Spectral gap of a quantum graph with 14 vertices and 16 wires

The wires are AB, AC, BE, BI, CJ, DF, DK, EG, EL, FI, GH, GM, HI of length 1; AD, CF, HN of length 2. The Hamiltonian is −d²/dx², with ψ continuous and outgoing slopes that add up to zero at each vertex, so λ₁ = 0. Bound the gap λ₂. How far does it fall when a wire is cut at its midpoint?

Bounds are rounded outwards (lower ones down, upper ones up). Percentages and ratios come from the printed bounds.

Cutting CJ, DK, EL, GM or HN disconnects the graph, so rearrangement compares it only with an interval of the same length 19 (Nicaise): λ₂ ≥ π²/361 ≥ 0.0273.

From above, take ψ linear on each wire, with A = −4, B = 1, C = −6, D = −6, E = 5, F = −4, G = 7, H = 6, I = 1, J = −7, K = −7, L = 5, M = 8, N = 10.

wire | ℓ | ∫ψ′² | ∫ψ | ∫ψ²
AB | 1 | 25 | −3/2 | 13/3
AC | 1 | 4 | −5 | 76/3
AD | 2 | 2 | −10 | 152/3
BE | 1 | 16 | 3 | 31/3
BI | 1 | 0 | 1 | 1
CF | 2 | 2 | −10 | 152/3
CJ | 1 | 1 | −13/2 | 127/3
DF | 1 | 4 | −5 | 76/3
DK | 1 | 1 | −13/2 | 127/3
EG | 1 | 4 | 6 | 109/3
EL | 1 | 0 | 5 | 25
FI | 1 | 25 | −3/2 | 13/3
GH | 1 | 1 | 13/2 | 127/3
GM | 1 | 1 | 15/2 | 169/3
HI | 1 | 25 | 7/2 | 43/3
HN | 2 | 8 | 16 | 392/3
all | 19 | 119 | 5/2 | 1685/3

With its mean removed, λ₂ ≤ 119/(1685/3 − (5/2)²/19) = 27132/127985 ≤ 0.2120.

On all such functions, ∫ψ′² − 0.21∫ψ² has the diagonal (2.22, 2.79, 2.22, 2.22, 2.79, 2.22, 2.79, 2.22, 2.79, 0.93, 0.93, 0.93, 0.93, 0.36) and the off-diagonals −1.035 for ℓ = 1 and −0.57 for ℓ = 2. Of its pivots 2.22, 2.31, 1.64, 1.98, 2.28, 1.34, 2.32, 1.76, 0.209, −2.16, 0.932, 0.424, 0.240, 0.0011, one is negative, so these functions' gap exceeds 0.21. The rest of a general ψ vanishes at the vertices, adds its energy without a cross term, and costs at least π²/4. By Cauchy–Schwarz, 1/λ₂ ≤ 1/0.21 + 4/π², so λ₂ ≥ 0.1935. Dividing the wires into equal elements, the same two arguments give:

length | nodes | lower | upper | width/upper | time
1 | 17 | 0.2012 | 0.2055 | 2.1% | 1 ms
1/2 | 36 | 0.2018 | 0.2029 | 0.54% | 2 ms
1/4 | 74 | 0.20198 | 0.20224 | 0.13% | 4 ms
1/8 | 150 | 0.202014 | 0.202080 | 0.033% | 10 ms

On a wire of length ℓ, a solution of energy k² is fixed by its end values, which allows an exact count. The number of levels below k² is Σ⌊kℓ/π⌋ plus the number of negative Gaussian pivots of the vertex matrix with diagonal Σ cot kℓ and off-diagonals −1/sin kℓ.

Here every kℓ is below π, so only the pivots count.

k | pivots, A to N | count
0.44947 | 4.94, 5.15, 3.65, 4.40, 5.10, 2.98, 5.17, 3.92, 0.486, −4.62, 2.10, 0.952, 0.549, 4.1×10⁻⁵ | 1
0.44948 | 4.94, 5.15, 3.65, 4.40, 5.10, 2.98, 5.17, 3.92, 0.486, −4.62, 2.10, 0.952, 0.549, −8.1×10⁻⁵ | 2

The count alone gives 0.2020232 ≤ λ₂ ≤ 0.2020323, and its lower bound is 7.4 times the first one.

A cut only removes a constraint, so it cannot raise λ₂. The same count is repeated for each wire that lies on a loop.

cut | trial ψ at its vertices | new λ₂ ≥ | new λ₂ ≤ | change of midpoint
AB | −4, 1 | 0.10135 | 0.10136 | −50%
FI | −4, 1 | 0.098382 | 0.098384 | −51%
HI | 6, 1 | 0.087961 | 0.087963 | −56%
BE | 1, 5 | 0.10357 | 0.10358 | −49%
AC | −4, −6 | 0.15092 | 0.15094 | −25%
AD | −4, −6 | 0.18690 | 0.18691 | −7.5%
CF | −6, −4 | 0.18251 | 0.18252 | −9.7%
DF | −6, −4 | 0.14799 | 0.14800 | −27%
EG | 5, 7 | 0.14240 | 0.14241 | −30%
GH | 7, 6 | 0.15793 | 0.15794 | −22%
BI | 1, 1 | 0.19989 | 0.19990 | −1.1%

Among these, the largest fall is 56%, for HI.